Lower bounds from spin-reflection positivity for a ring of 8 sites in the attractive Hubbard model

The eight sites have one orbital each, and the eight bonds are 1–2–…–8 and 1–8. The Hamiltonian is H = −t Σ hᵢⱼ + U Σ nᵢ↑nᵢ↓, where hᵢⱼ = Σσ (c†ᵢσ cⱼσ + h.c.) hops along a bond. Here t = 1 and U = −1, so energies are in units of t.

E(N) is the lowest energy of this finite lattice model with N electrons. We certify E(4) and its even neighbours.

Bounds are rounded outwards (lower ones down, upper ones up), unless marked ≈. Differences and percentages come from the printed numbers.

Every multiplet of 4 electrons has a state with two of each spin. Its amplitudes form a 28×28 matrix W, indexed by the up and down occupations a and b. H acts as L(W) = TW + WT + D∘W, where T is the one-body operator for two spinless fermions, ∘ multiplies entries and D(a, b) = −a·b. So D is minus a Gram matrix.

Replacing a Hermitian W by |W| can't raise that term and changes no other, so some lowest state has W₀ ⪰ 0 (Lieb). If W ≻ 0 and L(W) ⪰ eW, then E(4) tr(W₀W) = tr(W₀L(W)) ≥ e tr(W₀W). This matrix form of Barta's bound needs only 28×28 factorizations for 784 amplitudes. The one-electron levels are ±2, ±1.414 (twice) and 0 (twice). W = 1 has L(W) = 2T − 2, so the lowest two give e ≈ 2×(−3.414) − 2 = −8.828. The best determinant found gives −7.40414 and a converged Lanczos vector −7.57163. Errors below are measured from the latter, as shares of the correlation energy between the two, 0.16749.

The matrix exp(−βT) is a number-projected BCS state, and multiplying its entries by exp(−gD), a Gutzwiller factor, keeps it positive. With tr W² = 1 and δ = 10⁻⁷ added to the diagonal, the largest e and the Rayleigh quotient bracket E(4) (a dash is below −100):

β | g = 0 | g = 0.05 | g = 0.1 | g = 0.2 | g = 0.3
0.3 | [−8.14, −5.3] | [−8.17, −5.2] | [−8.19, −5.1] | [−8.23, −4.9] | [−8.27, −4.6]
0.5 | [−7.91, −6.5] | [−7.94, −6.4] | [−7.96, −6.3] | [−8.01, −6.1] | [−8.06, −5.8]
0.7 | [−7.77, −7.08] | [−7.80, −7.02] | [−7.82, −6.95] | [−7.87, −6.78] | [−7.92, −6.58]
1.5 | [–, −7.493] | [−24, −7.511] | [−11.1, −7.518] | [−7.657, −7.494] | [−7.70, −7.42]
3 | [–, −7.484] | [−36, −7.519] | [−16.6, −7.544] | [−10.5, −7.561] | [−9.3, −7.533]
10 | [–, −7.45] | [−46, −7.491] | [−26, −7.520] | [−14.8, −7.546] | [−11.3, −7.530]

The best lower bound here, at β = 1.5 and g = 0.2, errs by 51%, and the best upper bound, at β = 3 and g = 0.2, by 6.3%. The latter state's own lower bound is worse than that of W = 1. Lanczos vectors grown from W = 1 needn't be positive, so δ is tuned for their lower bounds.

steps | least eigenvalue of W | δ | E(4) ≥ | error | E(4) ≤ | error
4 | −0.02 | 0.1 | −7.81 | 142% | −7.312 | 155%
8 | −0.002 | 0.03 | −7.624 | 31% | −7.5685 | 1.9%
12 | 0.001 | 10⁻⁴ | −7.57198 | 0.21% | −7.57162 | 0.0060%

After 16 Lanczos steps, W's eigenvalues begin 0.694, 0.694, 0.129, 0.068 and 0.068. With δ = 10⁻⁷ it proves −7.57164 ≤ E(4) ≤ −7.57163, in <0.01 s. Other sectors go the same way.

N | size of W | free electrons | E(N) ≥ | E(N) ≤ | E(N) − E(N − 2)
2 | 8 | −4.000 | −4.1776 | −4.1775 | –
4 | 28 | −6.828 | −7.5717 | −7.5716 | [−3.3942, −3.3940]
6 | 56 | −9.656 | −10.9019 | −10.9018 | [−3.3303, −3.3301]
8 | 70 | −9.656 | −11.9524 | −11.9523 | [−1.0506, −1.0504]

So at N = 4 the next pair costs 0.0637 to 0.0641 more than the last, against 0.000 for free electrons.